Density-matrix bounds for the diazomethane radical cation (H₂CNN⁺) along its umbrella motion at C, (5e, 5o)

The model geometry is planar C2v, with these bond lengths in Å: C–N1 1.33; N1–N2 1.12; each C–H 1.09. Angles: C–N1–N2 180°, H1–C–N1 117°. The three bonds of C make equal angles θ with a plane through it, and are tilted rigidly, at fixed azimuths, to θ = 0°, 10°, 15°, 20°, 25°, 30° and 40°. At each point H is the Coulomb Hamiltonian of 5 electrons in the 5 natural orbitals of a ²A′ CASSCF/cc-pVDZ solution, with 8 inner orbitals (7 a′, 1 a″) kept full. This finite model is defined by its integrals in double precision, and its lower bounds say nothing about the continuum.

Orbitals at 10° (Cs labels; main atomic weights):
1 (a″): π(N1–N2); N1 2p 54%, N2 2p 43%
2 (a′): π(N1–N2); N1 2p 58%, N2 2p 36%
3 (a′): nonbonding; C 2p 76%, N2 2p 19%
4 (a″): π*(N1–N2); N2 2p 55%, N1 2p 42%
5 (a′): π*(C–N1, N1–N2); N2 2p 44%, N1 2p 41%

E(θ) is H's lowest doublet eigenvalue, in millihartree (mEh) from −147.569 hartree. The correlation energy will mean its depth below Φ, the high-spin determinant of these orbitals with most weight in that state. How do the lower bounds hold up along this path, and what do they prove about its shape?

Energy bounds are rounded outwards (lower ones down, upper ones up). The gaps and percentages that follow come from the printed numbers.

⟨H⟩ is linear in the one- and two-electron density matrices (the moments), so its minimum under conditions that every state obeys is a lower bound, here certified in interval arithmetic. The minimizing moments are called the optimum. With annihilators a, occupations n = a†a and their total N, ⟨B†B⟩ ≥ 0 for any linear combination B of monomials aa (D), a†a† (Q) or a†a (G). For aaa (T1) or a†aa (T2), the three-electron terms cancel in ⟨B†B + BB†⟩ ≥ 0. With S_z = S = 1/2, the sum rules are ⟨X(N↑ − 3)⟩ = ⟨X(N↓ − 2)⟩ = ⟨XS₊⟩ = 0 for X = 1 or a†a.

Full CI gives the trial state Ψ (²A′), which is numerically exact, so the gaps below are the lower bounds' own slack.
θ | natural occupations | weight of Φ | correlation energy | E ≤
0° | 1.93 1.93 1.00 0.07 0.07 | 0.92 | 103 | −106.376
10° | 1.93 1.93 1.00 0.07 0.07 | 0.92 | 103 | −103.273
15° | 1.93 1.93 1.00 0.07 0.07 | 0.92 | 103 | −98.243
20° | 1.93 1.93 1.00 0.07 0.07 | 0.92 | 103 | −89.244
25° | 1.93 1.93 1.00 0.07 0.07 | 0.92 | 103 | −74.623
30° | 1.93 1.93 1.00 0.07 0.07 | 0.93 | 102 | −52.496
40° | 1.93 1.93 1.00 0.07 0.07 | 0.93 | 100 | 23.245

Lower bounds, with each gap as a share of the correlation energy:
θ | DQ | DQG | DQG+T1 | DQG+T1+T2
0° | −373 (259%) | −110.51 (4.0%) | −108.77 (2.3%) | −107.262 (0.86%)
10° | −372 (261%) | −107.39 (4.0%) | −105.73 (2.4%) | −104.203 (0.90%)
15° | −369 (263%) | −102.32 (4.0%) | −100.75 (2.4%) | −99.210 (0.94%)
20° | −361 (264%) | −93.26 (3.9%) | −91.79 (2.5%) | −90.241 (0.97%)
25° | −348 (265%) | −78.59 (3.9%) | −77.18 (2.5%) | −75.638 (0.99%)
30° | −326 (268%) | −56.41 (3.8%) | −55.05 (2.5%) | −53.516 (1.0%)
40° | −246 (269%) | 19.39 (3.9%) | 20.76 (2.5%) | 22.257 (0.99%)
mean seconds | 0.03 | 0.06 | 0.1 | 0.5

Next is the DQG optimum, uncertified. An eigenvalue is the least value of a condition's mean square over B with coefficients of norm 1 (– if above −10⁻⁵).
θ | DQG gap | largest difference from Ψ's occupations | T1 eigenvalue | T2 eigenvalue | gap closed by T1
0° | 4.134 | 0.0078 | −0.0053 | −0.0078 | 42%
10° | 4.117 | 0.0077 | −0.0050 | −0.0073 | 40%
15° | 4.077 | 0.0075 | −0.0046 | −0.0066 | 39%
20° | 4.016 | 0.0074 | −0.0041 | −0.0059 | 37%
25° | 3.967 | 0.0072 | −0.0037 | −0.0053 | 36%
30° | 3.914 | 0.0071 | −0.0034 | −0.0050 | 35%
40° | 3.855 | 0.0070 | −0.0036 | −0.0053 | 36%

At 0°, where the DQG gap is largest in mEh, Ψ has the leading weights |22100⟩ 0.922, |20120⟩ 0.021, |11111⟩ 0.018 (digits are occupations of that point's natural orbitals, in order). The DQG optimum violates T1, for example on orbitals 1 [π(N1–N2)], 3 [nonbonding π] and 5 [π*(C–N1, N1–N2)]. Take B₁ = a₃↑a₁↓a₁↑ and B₂ = a₅↑a₃↓a₁↑ (braces are anticommutators).
rounded mean of | Ψ | DQG
{B₁†, B₁} = n₁↑n₁↓n₃↑ + (1−n₁↑)(1−n₁↓)(1−n₃↑) = 1 − n₁↑ − n₁↓ − n₃↑ + n₁↑n₁↓ + n₁↑n₃↑ + n₁↓n₃↑ | 0.9427 | 0.9419
{B₂†, B₂} = n₁↑n₃↓n₅↑ + (1−n₁↑)(1−n₃↓)(1−n₅↑) | 0.0126 | 0.0122
{B₁†, B₂} = [n₁↑ + (1−n₁↑)]a†₁↓a†₃↑a₅↑a₃↓ = a†₁↓a†₃↑a₅↑a₃↓ | −0.1042 | −0.1132
In the last column the cross term's size exceeds the Cauchy–Schwarz limit √(0.9419×0.0122) = 0.1072. For B = B₁ + 7B₂, ⟨B†B + BB†⟩ = 0.9419 + 49×0.0122 − 14×0.1132 = −0.0451, against 0.1013 in Ψ. Alone, this 2×2 block gives E ≥ −110.49, closing 0.5% of the gap.

That optimum also violates T2, for example on orbitals 1 [π(N1–N2)], 2 [in-plane π(N1–N2)], 4 [in-plane π*(N1–N2)] and 5 [π*(C–N1, N1–N2)]. Take B₁ = a†₁↓a₂↓a₂↑ and B₂ = a†₅↑a₄↑a₂↑.
rounded mean of | Ψ | DQG
{B₁†, B₁} = (1−n₁↓)n₂↑n₂↓ + n₁↓(1−n₂↑)(1−n₂↓) = n₁↓ − n₁↓n₂↑ − n₁↓n₂↓ + n₂↑n₂↓ | 0.0490 | 0.0496
{B₂†, B₂} = n₂↑n₄↑(1−n₅↑) + (1−n₂↑)(1−n₄↑)n₅↑ | 0.0028 | 0.0013
{B₁†, B₂} = [n₂↑ + (1−n₂↑)]a†₂↓a†₅↑a₄↑a₁↓ = a†₂↓a†₅↑a₄↑a₁↓ | −0.0096 | −0.0111
In the last column the cross term's size exceeds the Cauchy–Schwarz limit √(0.0496×0.0013) = 0.0080. For B = B₁ + 4B₂, ⟨B†B + BB†⟩ = 0.0496 + 16×0.0013 − 8×0.0111 = −0.0184, against 0.0170 in Ψ. Alone, this 2×2 block gains next to nothing.

At 10°, Ψ has the leading weights |22100⟩ 0.922, |02120⟩ 0.020, |11111⟩ 0.019. The DQG optimum violates T1, for example on orbitals 2 [π(N1–N2)], 3 [nonbonding] and 5 [π*(C–N1, N1–N2)]. Take B₁ = a₃↑a₂↓a₂↑ and B₂ = a₅↑a₃↓a₂↑.
rounded mean of | Ψ | DQG
{B₁†, B₁} = n₂↑n₂↓n₃↑ + (1−n₂↑)(1−n₂↓)(1−n₃↑) = 1 − n₂↑ − n₂↓ − n₃↑ + n₂↑n₂↓ + n₂↑n₃↑ + n₂↓n₃↑ | 0.9429 | 0.9414
{B₂†, B₂} = n₂↑n₃↓n₅↑ + (1−n₂↑)(1−n₃↓)(1−n₅↑) | 0.0116 | 0.0114
{B₁†, B₂} = [n₂↑ + (1−n₂↑)]a†₂↓a†₃↑a₅↑a₃↓ = a†₂↓a†₃↑a₅↑a₃↓ | 0.0995 | 0.1087
In the last column the cross term's size exceeds the Cauchy–Schwarz limit √(0.9414×0.0114) = 0.1036. For B = B₁ − 8B₂, ⟨B†B + BB†⟩ = 0.9414 + 64×0.0114 − 16×0.1087 = −0.0682, against 0.0933 in Ψ. Alone, this 2×2 block gives E ≥ −107.37, closing 0.5% of the gap.

That optimum also violates T2, for example on orbitals 1, 2 [π(N1–N2)], 4 [π*(N1–N2)] and 5 [π*(C–N1, N1–N2)]. Take B₁ = a†₂↓a₁↓a₁↑ and B₂ = a†₅↑a₄↑a₁↑.
rounded mean of | Ψ | DQG
{B₁†, B₁} = n₁↑n₁↓(1−n₂↓) + (1−n₁↑)(1−n₁↓)n₂↓ = n₂↓ + n₁↑n₁↓ − n₁↑n₂↓ − n₁↓n₂↓ | 0.0487 | 0.0497
{B₂†, B₂} = n₁↑n₄↑(1−n₅↑) + (1−n₁↑)(1−n₄↑)n₅↑ | 0.0028 | 0.0014
{B₁†, B₂} = [n₁↑ + (1−n₁↑)]a†₁↓a†₅↑a₄↑a₂↓ = a†₁↓a†₅↑a₄↑a₂↓ | −0.0095 | −0.0110
In the last column the cross term's size exceeds the Cauchy–Schwarz limit √(0.0497×0.0014) = 0.0083. For B = B₁ + 4B₂, ⟨B†B + BB†⟩ = 0.0497 + 16×0.0014 − 8×0.0110 = −0.0159, against 0.0175 in Ψ. Alone, this 2×2 block gives E ≥ −107.37, closing 0.5% of the gap.

At 40°, Ψ has the leading weights |22100⟩ 0.927, |11111⟩ 0.022, |02102⟩ 0.020. The DQG optimum violates T2, for example on orbitals 1, 2 [π(N1–N2)] and 4, 5 [π*(N1–N2)]. Take B₁ = a†₅↑a₄↓a₄↑, B₂ = a†₁↑a₄↓a₂↑ and B₃ = a†₁↑a₄↑a₂↓.
rounded mean of | Ψ | DQG
{B₁†, B₁} = n₄↑n₄↓(1−n₅↑) + (1−n₄↑)(1−n₄↓)n₅↑ = n₅↑ + n₄↑n₄↓ − n₄↑n₅↑ − n₄↓n₅↑ | 0.0383 | 0.0412
{B₂†, B₂} = (1−n₁↑)n₂↑n₄↓ + n₁↑(1−n₂↑)(1−n₄↓) | 0.0174 | 0.0184
{B₃†, B₃} = (1−n₁↑)n₂↓n₄↑ + n₁↑(1−n₂↓)(1−n₄↑) | 0.0089 | 0.0079
{B₁†, B₂} = [n₄↓ + (1−n₄↓)]a†₁↑a†₄↑a₅↑a₂↑ = a†₁↑a†₄↑a₅↑a₂↑ | 0.0234 | 0.0265
{B₁†, B₃} = −[n₄↑ + (1−n₄↑)]a†₁↑a†₄↓a₅↑a₂↓ = −a†₁↑a†₄↓a₅↑a₂↓ | −0.0150 | −0.0175
{B₂†, B₃} = [(1−n₁↑) + n₁↑]a†₂↑a†₄↓a₄↑a₂↓ = a†₂↑a†₄↓a₄↑a₂↓ | −0.0078 | −0.0081
For B = B₁ − B₂ + B₃, the last column gives ⟨B†B + BB†⟩ = 0.0412 + 0.0184 + 0.0079 − 2×0.0265 − 2×0.0175 + 2×0.0081 = −0.0043, against 0.0034 in Ψ. Alone, this 3×3 block, the better of two tried, gives E ≥ 19.47, closing 2.1% of the gap.

One point's lower bound and another's upper bound enclose E(40°) − E(0°), which the trial energies put at 129.621.
conditions | at least | at most | width over that
DQG | 19.39 − (−106.376) = 125.766 | 23.245 − (−110.51) = 133.755 | 6.2%
DQG+T1 | 20.76 − (−106.376) = 127.136 | 23.245 − (−108.77) = 132.015 | 3.8%
DQG+T1+T2 | 22.257 − (−106.376) = 128.633 | 23.245 − (−107.262) = 130.507 | 1.4%
DQG+T1 proves that 0° is the lowest of these points in this orbital space, whereas DQG cannot rule out 10°.